The three lowest ¹S levels of Be²⁺, with the repulsion screened at κ = 8

Two electrons move in continuous space around a fixed nucleus of charge 4. In atomic units,
H = p₁²/2 + p₂²/2 − 4/r₁ − 4/r₂ + exp(−8r₁₂)/r₁₂.
The ¹S sector has L = 0, even parity and symmetry in the positions of 1 and 2. Its continuum starts at E∞ = −8, the 1s energy of Be³⁺. Enclose its lowest levels E₁ ≤ E₂ ≤ E₃, relative to the binding energies Bₖ = E∞ − Eₖ, taking the bound on E₄ from a homotopy.

Bounds and the final ranges are rounded outwards (lower ends down, upper ends up), but Ritz values along the path to the nearest. Gaps, shortfalls and margins come from the printed numbers, unless stated otherwise.

The start. Dropping exp(−8r₁₂)/r₁₂ leaves the hydrogenic H(0), whose lowest ¹S levels are at least −16.0000 (1s²), −10.0000 (1s2s), −8.8889 (1s3s), −8.5000 (1s4s), −8.3200 (1s5s), −8.2223 (1s6s) and −8.1633 (1s7s).

The homotopy. H(t) = H(0) + t × exp(−8r₁₂)/r₁₂ increases with t, so a lower bound on a level holds for all later t. Each step picks a t at which level j is still under the known bound ρ on level j + 1, and bounds level j by Temple's inequality, Eⱼ ≥ ⟨H⟩ − σ²/(ρ − ⟨H⟩), for a function of 95 terms with variance σ². It starts from H(0)'s level 7, and rounds each bound down:
t | known | ⟨H(t)⟩ | σ² | new
1 | E₇ ≥ −8.1633 | −8.20392 | 7.08e-4 | E₆ ≥ −8.2214
1 | E₆ ≥ −8.2214 | −8.28510 | 0.00208 | E₅ ≥ −8.3178
1 | E₅ ≥ −8.3178 | −8.43139 | 0.00720 | E₄ ≥ −8.4948
So the index falls from 7 to 4, and that level's Ritz value at t = 1 is −8.4938.

The lowest Ritz values along the path, in the homotopy's space of 95 terms:
t | E₁ | E₂ | E₃ | E₄ | E₅
0 | −16.0000 | −10.0000 | −8.8889 | −8.5000 | −8.3200
0.25 | −15.9230 | −9.9864 | −8.8850 | −8.4984 | −8.3192
0.5 | −15.8482 | −9.9731 | −8.8812 | −8.4968 | −8.3184
0.75 | −15.7755 | −9.9603 | −8.8775 | −8.4953 | −8.3176
1 | −15.7049 | −9.9478 | −8.8739 | −8.4938 | −8.3168

Temple and Lehmann. Take the bound on E₄ as ρ = −8.4948. No level lies between E₃ and ρ, so (H − E₃)(H + 8.4948) ≥ 0. Any ψ with ⟨H⟩ < −8.4948 and variance σ² then gives E₃ ≥ ⟨H⟩ − σ²/(−8.4948 − ⟨H⟩). Temple's bound uses the third Rayleigh–Ritz function, and Lehmann's the function that maximizes the right-hand side, among
ψ = P(Ω) exp(−4r₁ − r₂) + P(Ω − 2) exp(−6r₁ − 6r₂) + (1 ↔ 2),
where each P(n) is any polynomial of degree n in r₁, r₂, r₁₂ (absent for n < 0). The table gives the Ritz upper bound, that function's variance, the two lower bounds, and the gap from Lehmann to Ritz.
Ω | terms | Ritz | σ² | Temple | Lehmann | gap/B₃ | seconds
1 | 4 | −2.02 | 50.2 | – | – | – | 0.02
2 | 11 | −8.80 | 0.448 | −10.3 | −8.94 | 0.16 | 0.05
3 | 23 | −8.866 | 0.189 | −9.38 | −8.902 | 0.041 | 0.1
4 | 42 | −8.8736 | 0.0173 | −8.920 | −8.8773 | 0.0042 | 0.2
5 | 69 | −8.8739 | 0.00225 | −8.8799 | −8.8750 | 0.0013 | 0.5
6 | 106 | −8.87393 | 5.38e-4 | −8.8754 | −8.87436 | 4.9e-4 | 0.9
7 | 154 | −8.873938 | 1.45e-4 | −8.87433 | −8.87408 | 1.6e-4 | 2
Up to Ω = 1 the Ritz value exceeds −8.4948, so no lower bound is given. At Ω = 3, by the unrounded values, Lehmann gives up about 0.16 in ⟨H⟩ to cut σ² from 0.189 to 0.0414. Interval arithmetic certifies −8.87408 ≤ E₃ ≤ −8.873938, and the upper bound gives the scale B₃ ≈ 0.8739.

A certificate of 10 terms:
ψ = (1 − 2.4r₂ − 1.1r₂³ + 0.63r₂⁴) exp(−4r₁ − r₂) + (3.1 + 9.8r₂ + 2.7r₁₂ + 14r₂² + 21r₁r₂ − 2.6r₁₂²) exp(−6r₁ − 6r₂) + (1 ↔ 2)
has ⟨H⟩ ≈ −8.63424 and σ² ≈ 0.0340. Subtracting 0.0340/0.13944 gives E₃ ≥ −8.8781, which is 0.0048 B₃ short of the upper bound. Refitting without each term in turn, with unrounded coefficients, multiplies the shortfall by 1.3, 1.4, 1.5, 5.0, 1.8, 1.5, 1.5, 1.1, 1.3, 1.1.

Where the slack in E₃ is. By quadrature, each range of the larger distance holds these shares of the Ritz function's probability and variance:
max(r₁, r₂) | probability at Ω = 6 | σ² at Ω = 3 | σ² at Ω = 6
below 0.1 | < 0.1% | 26.8% | 5.4%
0.1 to 0.7 | 2.2% | 57.4% | 61.2%
0.7 to 3 | 29.5% | 11.3% | 32.7%
3 to 9 | 68.3% | 4.4% | 0.6%
above 9 | < 0.1% | 0.1% | 0.1%

Level 2. The lower bound on E₃, rounded down, now serves as ρ = −8.88, with
ψ = P(Ω) exp(−4r₁ − 2.5r₂) + P(Ω − 2) exp(−6r₁ − 6r₂) + (1 ↔ 2).
Ω | terms | Ritz | σ² | Temple | Lehmann | gap/B₂ | seconds
1 | 4 | −9.74 | 2.76 | −13.0 | −12.6 | 1.5 | 0.02
2 | 11 | −9.942 | 0.272 | −10.20 | −10.038 | 0.049 | 0.05
3 | 23 | −9.947 | 0.0591 | −10.003 | −9.973 | 0.013 | 0.1
4 | 42 | −9.9477 | 0.0126 | −9.960 | −9.9534 | 0.0029 | 0.2
5 | 69 | −9.94779 | 0.00241 | −9.9501 | −9.94877 | 5.0e-4 | 0.5
6 | 106 | −9.94779 | 4.51e-4 | −9.94822 | −9.94796 | 8.7e-5 | 1
7 | 154 | −9.947794 | 9.83e-5 | −9.947887 | −9.947829 | 1.8e-5 | 2
At Ω = 2, by the unrounded values, Lehmann gives up about 0.0053 in ⟨H⟩ to cut σ² from 0.272 to 0.106. So −9.947829 ≤ E₂ ≤ −9.947794, and the upper bound gives the scale B₂ ≈ 1.948.

A certificate of 9 terms:
ψ = (r₂ + 0.4r₁₂ − 2.6r₂² − 0.95r₂r₁₂ + 0.42r₂²r₁₂) exp(−4r₁ − 2.5r₂) + (0.95 + 3.4r₂ + 0.99r₁r₂ − 0.57r₁₂²) exp(−6r₁ − 6r₂) + (1 ↔ 2)
has ⟨H⟩ ≈ −9.9316 and σ² ≈ 0.0784. Subtracting 0.0784/1.0516 gives E₂ ≥ −10.007, which is 0.030 B₂ short of the upper bound. Refitted without each term in turn, the shortfall grows by factors of 7.1, 4.1, 27, 2.8, 1.7, 29, 12, 1.2, 1.5. With so few terms the bound is still weaker than H(0)'s −10.0000.

What mattered for E₂. With the space at Ω = 6 restricted in one way at a time, the unrounded bounds lie this far from the unrounded Ritz value at Ω = 7, in units of B₂:
restriction | terms | Ritz above | Lehmann below
full space | 106 | 2.3e-7 | 8.3e-5
without exp(−6r₁ − 6r₂) | 84 | 1.2e-5 | 0.0016
no r₁₂ in P | 37 | 4.6e-4 | 0.015
even powers of r₁₂ in P | 64 | 1.7e-4 | 0.015
P linear in r₁₂ | 64 | 6.2e-5 | 0.0093
P quadratic in r₁₂ | 83 | 1.2e-5 | 0.0030

Level 1. The lower bound on E₂, rounded down, now serves as ρ = −9.95, with
ψ = P(Ω) exp(−4r₁ − 4r₂) + P(Ω − 2) exp(−8.8r₁ − 8.8r₂) + (1 ↔ 2).
Ω | terms | Ritz | σ² | Temple | Lehmann | gap/B₁ | seconds
0 | 1 | −15.68 | 1.78 | −16.00 | −16.00 | 0.042 | 0.02
1 | 3 | −15.701 | 0.807 | −15.85 | −15.779 | 0.010 | 0.02
2 | 8 | −15.7039 | 0.375 | −15.770 | −15.732 | 0.0036 | 0.05
3 | 16 | −15.7046 | 0.118 | −15.726 | −15.7133 | 0.0011 | 0.08
5 | 47 | −15.70490 | 0.00513 | −15.70580 | −15.70525 | 4.5e-5 | 0.3
7 | 104 | −15.7049085 | 1.29e-4 | −15.704931 | −15.7049172 | 1.1e-6 | 0.9
So −15.7049172 ≤ E₁ ≤ −15.7049085, and the upper bound gives the scale B₁ ≈ 7.705.

A certificate of 8 terms:
ψ = (1 + 0.41r₁₂ − 0.37r₁₂² + 0.13r₁₂³) exp(−4r₁ − 4r₂) + (9.6r₂³ + 10r₁r₂r₁₂ − 21r₂r₁₂² + 5.5r₁₂³) exp(−8.8r₁ − 8.8r₂) + (1 ↔ 2)
has ⟨H⟩ ≈ −15.70385 and σ² ≈ 0.0361. Subtracting 0.0361/5.75385 gives E₁ ≥ −15.7102, which is 6.9e-4 B₁ short of the upper bound. Refitted without each term in turn, the shortfall grows by factors of 1700, 32, 5.1, 2.1, 2.3, 1.9, 2.3, 1.8.

Uncertified moments of three trial functions for E₁, where a cusp is the mean logarithmic slope of ψ at contact:
function | Ritz, Ω = 2 | Lehmann, Ω = 2 | Ritz, Ω = 7
⟨r₁⟩ = ⟨r₂⟩ | 0.3844 | 0.3876 | 0.3843
⟨r₁₂⟩ | 0.5639 | 0.5674 | 0.5638
⟨1/r₁₂⟩ | 2.406 | 2.381 | 2.405
cusp in r₁ (Kato's value: −4) | −3.961 | −3.998 | −4.000
cusp in r₁₂ (Kato's value: 0.5) | 0.196 | 0.336 | 0.496

What the starting level buys:
start at t = 0 | steps in t | E₄ ≥ | margin over E₃'s upper bound, in B₃
E₄ ≥ −8.5 | none | −8.5 | 0.43
E₅ ≥ −8.32 | 1 | −8.4955 | 0.43
E₆ ≥ −8.2223 | 1, 1 | −8.495 | 0.43
E₇ ≥ −8.1633 | 1, 1, 1 | −8.4948 | 0.43

What follows. One unit of energy is about 27.211 eV, and the approximate values come from the lower ends. The last 2 columns show how far each lower bound falls short of the best upper one, divided by that level's scale.
k | Bₖ | ≈ Bₖ in eV | H(0) | Lehmann
1 | 7.7049085 to 7.7049172 | 210 | 0.038 | 1.1e-6
2 | 1.947794 to 1.947829 | 53.0 | 0.027 | 1.8e-5
3 | 0.873938 to 0.874080 | 23.8 | 0.017 | 1.6e-4
The fourth ¹S level is bound by at most 0.50.